Borromean windows of AAAAB and its parts, in Yukawa wells

Particles move in the three-dimensional continuum at zero total momentum, with H = Σkᵢpᵢ² + gΣxᵢⱼ v(rᵢⱼ), p = −i∇ and v(r) = −exp(−r)/r. Here k = ħ²/2m is 1 for A and 1/5 for B, and x is 1.3 for AA and 1 for AB. Like particles are bosons. For AAA, AAB, AAAA, AAAB and AAAAB, numbered as written, bound the critical g above which H has negative spectrum. Which can be bound while none of their parts is?

Bounds are rounded outwards (lower ones down, upper ones up), which can only narrow a proved window. The table's ratios come from the printed bounds, and are also rounded outwards.

Counting nodes at zero energy shows that p² + gv first binds at g₀ ∈ [1.6798, 1.6799]. So a pair binds at g₀(kᵢ + kⱼ)/x, which is in [2.584, 2.585] for AA and [2.015, 2.016] for AB.
If the kinetic energy T is at least Σaᵢⱼpᵢⱼ², with each pᵢⱼ conjugate to rᵢⱼ, then H ≥ 0 for g ≤ g₀ min(a/x). The naive shares (kᵢ + kⱼ)/(number of bodies − 1) drop each pair's overall motion, and Hall and Post's (kᵢ + kⱼ)(mᵢ + mⱼ)/Σm do not. Better still, take a simplex with squared edges Dᵢⱼ, put (Dⱼₗ − Dᵢₗ)/2Dᵢⱼ of each spectator's pₗ into pᵢⱼ, match T whenever pᵢ = −pⱼ and the rest vanish, and tune D until a is nearly proportional to x. Shares and their equations are exact rationals, used unrounded, and decimals of a/x are rounded down. In the other direction, a trial state has negative energy above g = ⟨T⟩/⟨−Σxv⟩.

AAA. For AA, the naive a/x = 10/13 gives 1.292, and Hall and Post's 40/39 gives 1.722. A Gaussian with ⟨r²⟩ ≈ 4.05 has ⟨T⟩ ≤ 2.224 and ⟨Σxv⟩ ≤ −0.7998, so its energy is negative from g = 2.781.

AAB. For AA and AB, the naive a/x = (10/13, 3/5) gives 1.007, and Hall and Post's (0.4395, 36/35) gives only 0.738. Edges D₁₂ = 36 and D₁₃ = 25 give p₁₂ = (p₁ − p₂)/2 and p₁₃ = (p₁ − p₃)/2 − (11/50)p₂. Matching needs
a₁₂ + (648/625) a₁₃ = 2
(1/4) a₁₂ + (674/625) a₁₃ = 6/5
so T = (713/640) p₁₂² + (875/1024) (p₁₃² + p₂₃²). Now a/x ≥ (0.8569, 0.8544), and nothing binds up to 1.435. A Gaussian with ⟨r²⟩ ≈ (5.14, 3.62) has ⟨T⟩ ≤ 1.550 and ⟨Σxv⟩ ≤ −0.6668, so its energy is negative from g = 2.325.

AAAA. For AA, the naive a/x = 20/39 gives 0.861, and Hall and Post's 10/13 gives 1.292. A Gaussian with ⟨r²⟩ ≈ 4.05 has ⟨T⟩ ≤ 3.336 and ⟨Σxv⟩ ≤ −1.599, so its energy is negative from g = 2.087.

AAAB. For AA and AB, the naive a/x = (20/39, 2/5) gives 0.671, and Hall and Post's (5/13, 9/10) gives only 0.646. Edges D₁₂ = 29 and D₁₄ = 20 give p₁₂ = (p₁ − p₂)/2 and p₁₄ = (p₁ − p₄)/2 − (9/40)(p₂ + p₃). Matching needs
(3/2) a₁₂ + 1.0513 a₁₄ ≈ 2
(1/2) a₁₂ + 1.1513 a₁₄ ≈ 1.2
so T ≈ 0.8666 (p₁₂² + p₁₃² + p₂₃²) + 0.6660 (p₁₄² + p₂₄² + p₃₄²). Now a/x ≥ (0.6666, 0.6659), and nothing binds up to 1.118. A Gaussian with ⟨r²⟩ ≈ (4.87, 3.41) has ⟨T⟩ ≤ 2.520 and ⟨Σxv⟩ ≤ −1.391, so its energy is negative from g = 1.812.

AAAAB. For AA and AB, the naive a/x = (5/13, 3/10) gives 0.503, and Hall and Post's (0.3418, 4/5) gives 0.574. Edges D₁₂ = 35 and D₁₅ = 24 give p₁₂ = (p₁ − p₂)/2 and p₁₅ = (p₁ − p₅)/2 − (11/48)(p₂ + p₃ + p₄). Matching needs
2 a₁₂ + 1.0634 a₁₅ ≈ 2
(3/4) a₁₂ + 1.2201 a₁₅ ≈ 1.2
so T ≈ 0.7087 (p₁₂² + p₁₃² + p₁₄² + p₂₃² + p₂₄² + p₃₄²) + 0.5479 (p₁₅² + p₂₅² + p₃₅² + p₄₅²). Now a/x ≥ (0.5451, 0.5479), and nothing binds up to 0.915. A Gaussian with ⟨r²⟩ ≈ (4.71, 3.28) has ⟨T⟩ ≤ 3.536 and ⟨Σxv⟩ ≤ −2.381, so its energy is negative from g = 1.486.

Sums of correlated Gaussians (their number and time in brackets) give upper bounds. The last column is the critical g relative to the g at which one of the cluster's pairs first binds, so it is at most 1.
cluster | critical g ≥ | ≤, small basis | ≤, large basis | ratio
AAA | 1.722 | 2.102 (8, 0.2 s) | 2.093 (32, 2.7 s) | [0.666, 0.810]
AAB | 1.435 | 1.767 (8, 0.1 s) | 1.742 (32, 0.8 s) | [0.711, 0.865]
AAAA | 1.292 | 1.699 (6, 0.6 s) | 1.690 (28, 18 s) | [0.499, 0.655]
AAAB | 1.118 | 1.487 (6, 0.2 s) | 1.462 (28, 4.2 s) | [0.554, 0.726]
AAAAB | 0.915 | 1.260 (6, 1.6 s) | 1.247 (28, 30 s) | [0.453, 0.619]
AAA is bound with no bound part for 2.093 < g ≤ 2.584. AAB is bound with no bound part for 1.742 < g ≤ 2.015. AAAA is bound with no bound part for 1.690 < g ≤ 1.722. AAAB has negative spectrum before any pair does, but AAB is only excluded up to 1.435, so which of them binds first is undecided. AAAAB has negative spectrum before any pair does, but AAAB is only excluded up to 1.118, so which of them binds first is undecided.